Hydrogen near a hard wall

Let r₁ and r₂ be the distances from z = −2 and z = 2 on the axis. An electron is kept to z > 0, with ψ = 0 on the boundary and H = −½∇² − 1/r₂, in atomic units. Enclose E, the lowest level with L_z = 1, in the 3D continuum.

Bounds are rounded outwards (lower ones down, upper ones up), as are the least and greatest ratios before they are added. Gaps come from the printed numbers.

Removing the wall gives E ≥ −1/8. Moving it up to the nucleus instead gives E ≤ −1/18.

With ξ, η = (r₁ ± r₂)/4 and ψ = (x + iy) f(ξ)g(η), 2r₁r₂(H − ε)ψ/ψ = α(ξ) + β(η), where
  αf = (1 − ξ²)f″ − 4ξf′ − (8εξ² + 4ξ)f,
  βg = (η² − 1)g″ + 4ηg′ + (8εη² − 4η)g.
For positive f and g that vanish at the wall, min α + min β ≥ 0 proves E ≥ ε, and max α + max β ≤ 0 proves E ≤ ε, since (H − ε)ψ/ψ then has one sign (Barta). Write ε = −p²/8. Put t = (ξ − 1)/(ξ + 1) in f and η = 1 − t in g, with derivatives in t from now on. The form f = e^(−pξ)(ξ + 1)^σ u(t), with σ = 2/p − 2, keeps α bounded. When a quotient's numerator and denominator are expanded in t^j(1 − t)^(n − j), it is a weighted mean of the ratios of their coefficients.

At p = 0.827:
  683929αu = −(683929t − 1367858t² + 683929t³)u″ − (1367858 − 3058011.132t − 572284t²)u′ − (577803.990959 + 405858t)u,
  u = 8 + t,
  α = (−5990289.927672 − 766656.858959t + 166426t²)/[683929(8 + t)],
  with ratios −5990289.927672/5471432 ≈ −1.0948, −12747236.714303/11626793 ≈ −1.0964, −6590520.786631/6155361 ≈ −1.0707.
  βg = −(2t − t²)g″ − (4 − 4t)g′ − (4.683929 − 5.367858t + 0.683929t²)g, and a finite β needs g″(1) = 0,
  g = (1 − t)(32 − 15t + 7t² − t⁴ + t⁵) = 32 − 47t + 22t² − 7t³ − t⁴ + 2t⁵ − t⁶,
  β = (38.114272 − 21.969609t − 11.191101t² + 85.833941t³ − 110.103574t⁴ + 43.948213t⁵ + 6.051787t⁶ − 0.683929t⁷)/(32 − 15t + 7t² − t⁴ + t⁵),
  with ratios 38.114272/32 ≈ 1.1911, 244.830295/209 ≈ 1.1714, 657.390957/589 ≈ 1.1161, 1034.333821/930 ≈ 1.1122, 1015.92852/889 ≈ 1.1428, 587.585704/515 ≈ 1.1409, 186/168 ≈ 1.1071, 30/24 ≈ 1.2500.
Since −1.097 + 1.107 > 0, E ≥ −0.08550.

At p = 0.818:
  167281αu = −(167281t − 334562t² + 167281t³)u″ − (334562 − 733029.432t − 148876t²)u′ − (158724.836156 + 107562t)u,
  u = 8 + t,
  α = (−1604360.689248 − 286191.404156t + 41314t²)/[167281(8 + t)],
  with ratios −1604360.689248/1338248 ≈ −1.1989, −3494912.782652/2843777 ≈ −1.2290, −1849238.093404/1505529 ≈ −1.2283.
  βg = −(2t − t²)g″ − (4 − 4t)g′ − (4.669124 − 5.338248t + 0.669124t²)g,
  g = (1 − t)(28 − 13t + 6t² − t⁴ + t⁵) = 28 − 41t + 19t² − 6t³ − t⁴ + 2t⁵ − t⁶,
  β = (33.264528 − 17.830444t − 10.14744t² + 78.7281t³ − 109.34562t⁴ + 43.992628t⁵ + 6.007372t⁶ − 0.669124t⁷)/(28 − 13t + 6t² − t⁴ + t⁵),
  with ratios 33.264528/28 ≈ 1.1880, 215.021252/183 ≈ 1.1750, 581.424984/516 ≈ 1.1268, 924.79272/815 ≈ 1.1347, 911.74198/779 ≈ 1.1704, 517.948396/451 ≈ 1.1484, 156/147 ≈ 1.0612, 24/21 ≈ 1.1429.
Since −1.198 + 1.189 < 0, E ≤ −0.08364.

Polynomials fitted to flatten α and β do better, and are checked exactly. Numerical solutions guide the fits and each ε. The ranges are taken at ε ≈ E, and gaps are relative to the free level's binding 1/8.
degree | range of α | range of β | lower | upper | relative gap | seconds
2 | 1.6e-4 | 4.7 | −0.136 | −0.045 | 0.73 | 0.1
3 | 8.7e-6 | 0.76 | −0.089 | −0.076 | 0.10 | 0.1
4 | 6.7e-7 | 0.32 | −0.0871 | −0.0820 | 0.041 | 0.1
6 | 9.9e-9 | 0.015 | −0.08476 | −0.08452 | 0.0019 | 0.1
8 | 2.6e-10 | 7.0e-4 | −0.084648 | −0.084636 | 9.6e-5 | 0.1
11 | 2.2e-12 | 6.0e-6 | −0.084641954 | −0.084641860 | 7.5e-7 | 0.2
α and β approach the separation constants −1.149 and 1.149 (uncertified).

Varying the nucleus's z:
nucleus's z | lower | upper
1.4 | −0.07379 | −0.07378
1.8 | −0.08095 | −0.08094
2 | −0.08465 | −0.08464
2.8 | −0.09841 | −0.09840